SU(4) electrons at fillings 2/5, 4/5 and 4/3 of graphene's N = 2 Landau level, above a metal gate

Electrons with four degenerate flavours on the infinite plane are confined to graphene's N = 2 Landau level, with ν particles per flux quantum. Lengths are in magnetic lengths ℓ, and energies in e²/ℓ. A metal plane at distance 1.5 gives each charge an opposite image. The pair potential is v(r) = 1/r − 1/√(r² + 9), with transform v̂(k) = 2π(1 − exp(−3k))/k. The level's form factor is F = 1 − (3/4)x + (1/16)x², with x = k². We bound ε, the least interaction energy per particle less the uniform mean field, over all flavour states, in this projected model.

Bounds are rounded outwards: lower ones and their terms down, and upper ones (the trial states' energies) up. Gaps and percentages come from the printed numbers.

The guiding centres Rⱼ have a structure factor s = ⟨|Σⱼ exp(ik·Rⱼ)|²⟩/N ≥ 0, averaged over angles and without the mean density's peak. Write x = k² and [f] = ∫s f exp(−x/2) dx. A particle has on average aₘ = 2ν − 2(−1)ᵐ + [Lₘ] ≥ 0 partners of relative angular momentum m, with Laguerre's Lₘ(x). Swapping a pair's flavours gives −(−1)ᵐ, so the SU(4) generators' structure factor, also nonnegative, has moments [Lₘ]′ = 15/2 − (5/4)aₘ for even m and −15/2 + (3/4)aₘ for odd m. With U = (1 − (3/4)x + (1/16)x²)² v̂/(4π), ε = ε₀ + [U]/2, where ε₀ = −½∫U exp(−x/2) dx = −0.22774, rounded down. Since s ≥ 0, any W ≤ U has [W] ≤ [U], and any Y ≥ 0 has [Y] ≥ 0. A certificate is a W whose moment the constraints bound from below. Interval arithmetic proves each inequality for all x > 0.

ν = 2/5.
W = 0.066575L₀ + 0.0432L₂ + 0.0374L₃ + 0.0188L₄ + 0.0022L₅ = 0.168175 − 0.2848x + 0.2902x²/2 − 0.1346x³/6 + 0.0298x⁴/24 − 0.0022x⁵/120 ≤ U
Y = 0.0001L₀ ≥ 0

x | 0.5 | 1 | 1.7 | 2.5 | 4 | 7.7 | 9.5 | 18.1
U | 0.2554 | 0.0464 | 0.0033 | 0.0735 | 0.2494 | 0.2060 | 0.0381 | 7.336
W | 0.0593 | 0.0073 | 0.0032 | 0.0592 | 0.2139 | 0.2052 | 0.0189 | 7.177
Y | 0.0001 | 0.0001 | 0.0001 | 0.0001 | 0.0001 | 0.0001 | 0.0001 | 0.0001

So [W] − [Y]′ = 0.1772 − 0.33635ν + 0.0667a₀ + 0.0432a₂ + 0.0374a₃ + 0.0188a₄ + 0.0022a₅, and ε ≥ −0.22774 + 0.02133 = −0.20641.

ν = 4/5. No short certificate was found that gains much.

ν = 4/3. No short certificate was found that gains much.

Upper bounds come from Hartree–Fock states with full flavours and one partly filled. Uniform occupation f of a flavour gives its particles fε₀. One crystal that converged poorly, and one with nearly the same aₘ as another, are left out.

State | ν = 2/5 | ν = 4/5 | ν = 4/3
uniform occupation | −0.0910 | −0.1821 | −0.1897
stripes | −0.1634 (period 5.5) | −0.2015 (period 5.5) | −0.2087 (period 5.4)
triangular Wigner crystal | −0.1422 | −0.2070 (of holes) | −0.2065
triangular crystal of 2-particle bubbles | −0.1691 | −0.1994 (of holes) | −0.2117
triangular crystal of 3-particle bubbles | −0.1596 | – | −0.2057
triangular crystal of 4-particle bubbles | −0.1391 | – | –

Optimized lower bounds follow, first from the pair constraints up to a given m, and last with one group of them left out.

Constraints | ν = 2/5 | ν = 4/5 | ν = 4/3 | Time
s ≥ 0 alone | −0.2278 | −0.2278 | −0.2278 | –
m ≤ 1 | −0.2278 | −0.2278 | −0.2278 | 0.04 s
m ≤ 3 | −0.2215 | −0.2278 | −0.2278 | 0.05 s
m ≤ 5 | −0.2058 | −0.2278 | −0.2278 | 0.08 s
m ≤ 7 | −0.2058 | −0.2278 | −0.2278 | 0.1 s
m ≤ 11 | −0.2057 | −0.2277 | −0.2278 | 0.2 s
m ≤ 15 | −0.2057 | −0.2277 | −0.2278 | 0.3 s
m ≤ 19 | −0.2057 | −0.2277 | −0.2278 | 0.4 s
m ≤ 18 without aₘ ≥ 0 | −0.2278 | −0.2278 | −0.2278 | –
m ≤ 19 without the flavour channel | −0.2057 | −0.2277 | −0.2278 | –

With gaps relative to the best trial energy:
At ν = 2/5, −0.2057 ≤ ε ≤ −0.1691 (22%); at maximal polarization, the pair constraints of the one partly filled flavour give ε ≥ −0.2036.
At ν = 4/5, −0.2277 ≤ ε ≤ −0.2070 (10%); at maximal polarization, the pair constraints of the one partly filled flavour give ε ≥ −0.2119.
At ν = 4/3, −0.2278 ≤ ε ≤ −0.2117 (7.6%); at maximal polarization, the pair constraints of the one partly filled flavour give ε ≥ −0.2191.

The first amplitudes at the relaxations' optima are uncertified, and 0 means under 0.0005. They're left out for ν = 4/5 and ν = 4/3.

m | 0 | 1 | 2 | 3 | 4 | 5 | 6 | 7
pseudopotential Vₘ | 0.300 | 0.172 | 0.181 | 0.146 | 0.103 | 0.0659 | 0.0484 | 0.0375
ν = 2/5: aₘ with pair constraints | 0 | 1.14 | 0 | 0 | 0 | 0 | 4.08 | 2.63
in the best trial state | 0 | 1.14 | 0 | 0.86 | 0 | 1.68 | 0 | 2.06